A lower bound from overlapping impurity models for the dianion of heptazethrene in the Hubbard model

The neutral parent is C₂₈H₁₆, with the SMILES c1cc2cccc3c4cc5cc6cccc7cccc(c5cc4cc(c1)c23)c76. Its 28 carbons, numbered in that order, have one π orbital each, and the 34 bonds are 1–2–…–26, 1–26, 3–27, 7–27, 8–23, 10–21, 12–28, 16–28, 20–28 and 25–27. The Hamiltonian is H = −Σ tᵢⱼhᵢⱼ + U Σ nᵢ↑nᵢ↓, where hᵢⱼ = Σσ (c†ᵢσ cⱼσ + h.c.) hops along a bond. The hopping tᵢⱼ is 1.1 on 8–9, 10–11, 21–22 and 23–24, 0.9 on 7–8, 8–23, 9–10, 10–21, 11–12, 20–21, 22–23 and 24–25, and 1 on the other bonds, with U = 2.

We bound E₀, the lowest energy of this finite lattice model with 30 π electrons, by writing H as small impurity models plus free electrons.

Bounds are rounded outwards (lower ones down, upper ones up). Gaps and their percentages come from the printed numbers.

The Hückel levels are ±2.534, ±2.421, ±2.082, ±1.765, ±1.713, ±1.699, ±1.320, ±1.286, ±1 (twice), ±0.993, ±0.984, ±0.615 and ±0.197, so 30 free electrons close a shell below a gap of 0.418. The best determinant found gives −22.708 and a matrix-product state of bond dimension 320 gives E₀ ≤ −24.363. The difference, 1.655, serves as the correlation energy.

Let P be the spin-summed density matrix of free electrons at a temperature τ. For τ = 0.5, the best of seven tried for single atoms, the chemical potential is 0.23 and the occupations, each rounded from its full value, are 1.99 (×2), 1.98, 1.96 (×3), 1.91 (×2), 1.84 (×4), 1.69, 1.40, 1.03, 0.63, 0.36 (×2), 0.35 (×2), 0.22, 0.20, 0.10 (×2), 0.09, 0.05 and 0.02 (×2). In P, atom i is tied to just one other orbital, its bath fᵢ ∝ Σ Pᵢⱼcⱼ over j ≠ i. Since 2n↑n↓ = (n − 1)² + (n − 1), we take from H, for each atom, the two-orbital piece (nᵢ − 1)² − vΣσ(c†ᵢσfᵢσ + h.c.) + a(nᵢ − 1) + b(Σσ f†ᵢσfᵢσ − 1), with fᵢ normalized. What remains has no interaction, and the lowest energies of all the parts add up to a lower bound, although the fᵢ overlap. A piece's lowest energy is taken over all electron numbers. Below, fᵢ is row i of 100P, rounded and without its smallest entries, for the first of the equivalent atoms; v, a and b are tuned; and the slack is the piece's mean in the symmetry-averaged trial state less its bound.

atoms | fᵢ ∝ | v | a | b | energy ≥ | slack
1, 14 | 57c₂ + 57c₂₆ − 14c₂₇ − 7c₄ − 6c₂₄ + 4c₆ + 3c₈ − 3c₂₅ | 0.53 | −0.47 | −0.32 | −0.6759 | 0.046
2, 15 | 57c₁ + 51c₃ − 14c₂₅ − 7c₅ − 4c₄ − 4c₂₆ − 3c₇ + 3c₂₃ | 0.42 | −0.55 | −0.3 | −0.4881 | 0.069
3, 16 | 51c₂ + 51c₄ + 47c₂₇ − 14c₆ − 14c₂₆ − 3c₈ − 3c₂₄ | 0.69 | −0.42 | −0.23 | −0.9739 | 0.050
4, 17 | 57c₅ + 51c₃ − 14c₇ − 7c₁ − 4c₂ − 4c₆ + 3c₉ − 3c₂₅ | 0.41 | −0.54 | −0.29 | −0.4708 | 0.074
5, 18 | 57c₄ + 57c₆ − 14c₂₇ − 7c₂ − 5c₈ + 4c₂₆ − 3c₇ + 3c₂₄ | 0.53 | −0.48 | −0.31 | −0.6770 | 0.048
6, 19 | 57c₅ + 53c₇ − 14c₃ − 8c₉ + 4c₁ − 4c₄ − 4c₂₃ − 4c₂₅ − 3c₈ | 0.47 | −0.5 | −0.36 | −0.5681 | 0.062
7, 20 | 53c₆ + 48c₂₇ + 41c₈ − 14c₄ − 11c₂₄ − 5c₁₀ − 4c₉ − 4c₂₆ − 3c₂ − 3c₅ | 0.49 | −0.58 | −0.38 | −0.6126 | 0.079
8, 21 | 60c₉ + 41c₇ + 41c₂₃ − 11c₂₁ − 10c₂₅ − 8c₁₁ − 5c₅ + 3c₁ − 3c₃ − 3c₆ − 3c₂₄ + 3c₂₈ | 0.55 | −0.58 | −0.41 | −0.7133 | 0.058
9, 22 | 60c₈ + 45c₁₀ − 12c₂₂ − 8c₆ − 6c₁₂ − 6c₂₄ − 6c₂₇ − 4c₇ − 4c₁₁ + 3c₄ − 3c₂₃ | 0.39 | −0.55 | −0.27 | −0.4408 | 0.081
10, 23 | 59c₁₁ + 45c₉ + 41c₂₁ − 11c₂₃ − 10c₂₈ − 7c₁₃ − 5c₇ − 4c₁₉ + 3c₁₅ − 3c₂₂ + 3c₂₅ | 0.57 | −0.49 | −0.33 | −0.7493 | 0.060
11, 24 | 59c₁₀ + 46c₁₂ − 11c₂₀ − 8c₈ − 6c₁₄ − 6c₂₂ − 4c₉ − 4c₁₃ − 3c₁₆ + 3c₁₈ − 3c₂₁ + 3c₂₄ | 0.4 | −0.57 | −0.28 | −0.4599 | 0.076
12, 25 | 52c₁₃ + 47c₂₈ + 46c₁₁ − 14c₁₅ − 10c₂₁ − 6c₉ − 4c₁₉ − 3c₁₄ − 3c₁₇ + 3c₂₃ | 0.51 | −0.54 | −0.37 | −0.6410 | 0.065
13, 26 | 57c₁₄ + 52c₁₂ − 14c₁₆ − 7c₁₀ − 4c₁₁ − 4c₁₅ + 4c₁₈ − 4c₂₀ | 0.47 | −0.52 | −0.36 | −0.5704 | 0.062
27, 28 | 48c₇ + 47c₃ + 47c₂₅ − 14c₁ − 14c₅ − 10c₂₃ − 6c₉ + 3c₂₁ | 0.56 | −0.57 | −0.37 | −0.7335 | 0.059

The 28 pieces add up to at least −17.5492. H's one-body matrix less theirs has eigenvalues e = −0.430, −0.264, 0.029, 0.210, 0.289, 0.366, 0.537, 0.619, 0.631, 0.663, 0.727, 0.743 (twice), 0.747 (twice), 0.749, 0.775 (twice), 0.888, 0.958, 1.157, 1.211, 1.463, 1.562, 1.634, 1.818, 2.191 and 2.342, and the remainder is Σ e(n − 1) over those orbitals, plus (U/2)(30 − 28) = 2. With 30 electrons Σ e(n − 1) is at least −11.167, so E₀ ≥ 2 − 11.167 − 17.5492 = −26.7162. The 28 pieces' slacks add up to 1.778, which is 76% of the 2.3532 between this and the upper bound. The pieces take so much hopping that the gap at the Fermi level shrinks from 0.418 to almost nothing in the remainder.

With P unrounded, τ sets how far the baths reach. A piece can also be a bond with its baths (orthogonalized to it and each other), any one-body terms and tuned shares of U. Each bound is found and verified in about 0.9 s for atoms and 4.3 s for bonds, and gaps are shares of the correlation energy.

τ | neighbours' share of Σ Pᵢⱼ², i ≠ j | E₀ ≥ from 28 atoms | gap | E₀ ≥ from 34 bonds | gap
0.1 | 84% | −27.754 | 205% | −26.046 | 102%
0.2 | 88% | −27.194 | 171% | −25.836 | 89%
0.3 | 90% | −26.924 | 155% | −25.687 | 80%
0.5 | 95% | −26.662 | 139% | −25.562 | 72%
0.7 | 97% | −26.748 | 144% | −25.569 | 73%
1 | 99% | −27.022 | 161% | −25.682 | 80%
2 | 99.8% | −27.553 | 193% | −25.950 | 96%

Without baths, the bounds and gaps are −34.825 (632%) for atoms, −32.083 (466%) for bonds and −28.910 (275%) for triples. At best, −25.562 ≤ E₀ ≤ −24.363. At other U, the best of those temperatures give:

U | best determinant | E₀ ≤ | τ | E₀ ≥ from atoms | gap | τ | E₀ ≥ from bonds | gap
1 | −30.761 | −31.168 | 0.3 | −32.096 | 228% | 0.1 | −31.622 | 112%
4 | −9.030 | −13.213 | 1 | −18.043 | 115% | 1 | −15.483 | 54%
8 | 5.818 | 1.855 | 2 | −5.217 | 178% | 2 | −1.800 | 92%